Rydberg blockade on a 21-site patch of the kagome lattice, at detuning Δ = 2

21 atoms sit on a triangular grid of spacing 1 (dots are empty):
   .   .   1   .   .   .   .
 2   3   4   5   6   7   8   9
   .  10   .  11   .  12   .
13  14  15  16  17  18  19  20
   .   .   .   .  21   .   .
A radius of 1.3 blockades 30 pairs. No such pair may be doubly excited. In units of half the Rabi frequency, H = −Σ σˣᵢ − Δk on the allowed configurations, where k counts excited atoms and Δ = 2. Bound the lowest energy E₀.

Bounds, including those on Hψ/ψ, ⟨k⟩ and the cliques' levels, are rounded outwards (lower ones down, upper ones up). Widths come from the printed bounds.

Keeping the blockade only inside the cliques {1,4,5}, {2,3}, {6}, {7,8,12}, {9}, {10,14,15}, {11,16,17}, {13}, {18,21}, {19,20} enlarges the space, which can only lower the energy. Each clique is then a superatom whose drive grows as √size, with lowest level −(2 + √(4 + 4×3))/2 = −3, −(2 + √(4 + 4×2))/2 > −2.733 and −(2 + √(4 + 4×1))/2 > −2.415, so E₀ ≥ −4×3 − 3×2.733 − 3×2.415 = −27.444.

Off-diagonal elements are ≤ 0, so E₀ ≥ min Hψ/ψ for any ψ > 0 (Barta). The N(k) configurations with k excitations leave at most F(k) atoms free to be excited. Take ψ = 1.28ᵏ. Then Hψ/ψ (last column) is lowest for an excited set that leaves the most free:
k | N | such a set | its free atoms | F | −k/1.28 − 2k − 1.28F ≥
0 | 1 | {} | {1…21} | 21 | −26.88
1 | 21 | {2} | {1,4…21} | 19 | −27.11
2 | 180 | {2,9} | {1,4,5,6,7,10…21} | 17 | −27.33
3 | 820 | {2,9,13} | {1,4,5,6,7,10,11,12,15…21} | 15 | −27.55
4 | 2172 | {2,9,13,20} | {1,4,5,6,7,10,11,12,15,16,17,18,21} | 13 | −27.77
5 | 3445 | {1,2,9,10,13} | {6,7,11,12,16…21} | 10 | −26.71
6 | 3245 | {1,2,9,10,13,20} | {6,7,11,12,16,17,18,21} | 8 | −26.93
7 | 1732 | {1,2,6,9,10,13,16} | {12,18,19,20,21} | 5 | −25.87
8 | 470 | {1,2,6,9,10,12,13,20} | {16,17,21} | 3 | −26.09
9 | 50 | {1,2,6,9,10,12,13,16,20} | {21} | 1 | −26.32
10 | 1 | {1,2,6,9,10,12,13,16,20,21} | {} | 0 | −27.82
So this ψ gives E₀ ≥ −27.82. From above, ψ = 1.9ᵏ weights the rows by N×3.61ᵏ, mostly k = 5 (4.9%), k = 6 (16.8%), k = 7 (32.4%), k = 8 (31.8%) and k = 9 (12.2%). The unrounded weights give ⟨k⟩ ≥ 7.290, so E₀ ≤ −(2 + 2/1.9)⟨k⟩ ≤ −22.25.

Now let ψ be any function of k. Barta gives E₀ ≥ −26.33 if every ratio r(k) = ψ(k+1)/ψ(k) has F(k)r(k) ≤ 26.33 − 2k − k/r(k−1). Rounding each down:
  r(0) = 26.33/21 → 1.2538
  r(1) = (26.33 − 2 − 1/1.2538)/19 → 1.2385
  r(2) = (26.33 − 4 − 2/1.2385)/17 → 1.2185
  r(3) = (26.33 − 6 − 3/1.2185)/15 → 1.1911
  r(4) = (26.33 − 8 − 4/1.1911)/13 → 1.1516
  r(5) = (26.33 − 10 − 5/1.1516)/10 → 1.1988
  r(6) = (26.33 − 12 − 6/1.1988)/8 → 1.1656
  r(7) = (26.33 − 14 − 7/1.1656)/5 → 1.2649
  r(8) = (26.33 − 16 − 8/1.2649)/3 → 1.3351
  r(9) = (26.33 − 18 − 9/1.3351)/1 → 1.5889
and finally 26.33 − 20 − 10/1.5889 ≈ 0.036 ≥ 0. This is a tridiagonal eigenproblem with squared off-diagonals (k+1)F(k) = 21, 38, 51, 60, 65, 60, 56, 40, 27, 10. Rayleigh's upper bound replaces F(k) by its mean (k+1)N(k+1)/N(k), giving 21, 2²×180/21 ≈ 34.3, 3²×820/180 ≈ 41.0, 4²×2172/820 ≈ 42.4, 5²×3445/2172 ≈ 39.7, 6²×3245/3445 ≈ 33.9, 7²×1732/3245 ≈ 26.2, 8²×470/1732 ≈ 17.4, 9²×50/470 ≈ 8.62, 10²×1/50 ≈ 2.00.

Or each excited atom brings its own factor:
atoms | neighbours | factor | true occupation ≈
2, 20 | 2: {3} | 1.8 | 0.84
9, 13 | 9: {8} | 2.07 | 0.84
1, 21 | 1: {4,5} | 1.74 | 0.83
3, 19 | 3: {2,4,10} | 0.79 | 0.01
6, 16 | 6: {5,7,11} | 1.67 | 0.82
7, 15 | 7: {6,8,12} | 1.04 | 0.01
8, 14 | 8: {7,9,12} | 0.42 | 0.005
4, 18 | 4: {1,3,5,10} | 0.78 | 0.01
5, 17 | 5: {1,4,6,11} | 0.47 | 0.004
10, 12 | 10: {3,4,14,15} | 1.62 | 0.81
11 | 11: {5,6,16,17} | 0.92 | 0.01
Of the 12,137 configurations, none is worse than the first of these three:
  none excited, all free: −2×1.74 − 2×1.8 − 2×0.79 − 2×0.78 − 2×0.47 − 2×1.67 − 2×1.04 − 2×0.42 − 2×2.07 − 2×1.62 − 0.92 ≥ −25.720
  {9} excited, {1…7,10…21} free: −2 − 1/2.07 − 2×1.74 − 2×1.8 − 2×0.79 − 2×0.78 − 2×0.47 − 2×1.67 − 2×1.04 − 2×1.62 − 0.92 − 2.07 − 0.42 ≥ −25.714
  {9,13} excited, {1…7,10,11,12,15…21} free: −4 − 2/2.07 − 2×1.74 − 2×1.8 − 2×0.79 − 2×0.78 − 2×0.47 − 2×1.67 − 2×1.04 − 2×1.62 − 0.92 ≥ −25.707
So E₀ ≥ −25.720, against −27.82 with one factor.

Barta's and Rayleigh's bounds, each optimized separately, with parameters counted after symmetry and widths relative to the 4.2483 that driving provably gains below −20:
  ψ(k), from the two tridiagonal eigenvalues (10 parameters): [−26.3285, −22.3817], 93%
  a factor per excited atom (11 parameters, 0.1 s): [−25.6704, −24.2395], 34%
  × a function of k (20 parameters, 0.2 s): [−25.0264, −24.2409], 18%
  × a factor per free atom (28 parameters, 1 s): [−24.3580, −24.2475], 2.6%
  × pair factors at distance 2 in the blockade graph (43 parameters, 2 s): [−24.3313, −24.2476], 2.0%
  eigenvector (all 12,137 configurations): [−24.2484, −24.2483]

Eigenvectors also give E₀ ≥ −22.2029 at Δ = 1.75 and −26.3725 at 2.25. By concavity in Δ, the ground state's ⟨k⟩ lies between 4(24.2483 − 22.2029) = 8.1816 and 4(26.3725 − 24.2483) = 8.4968.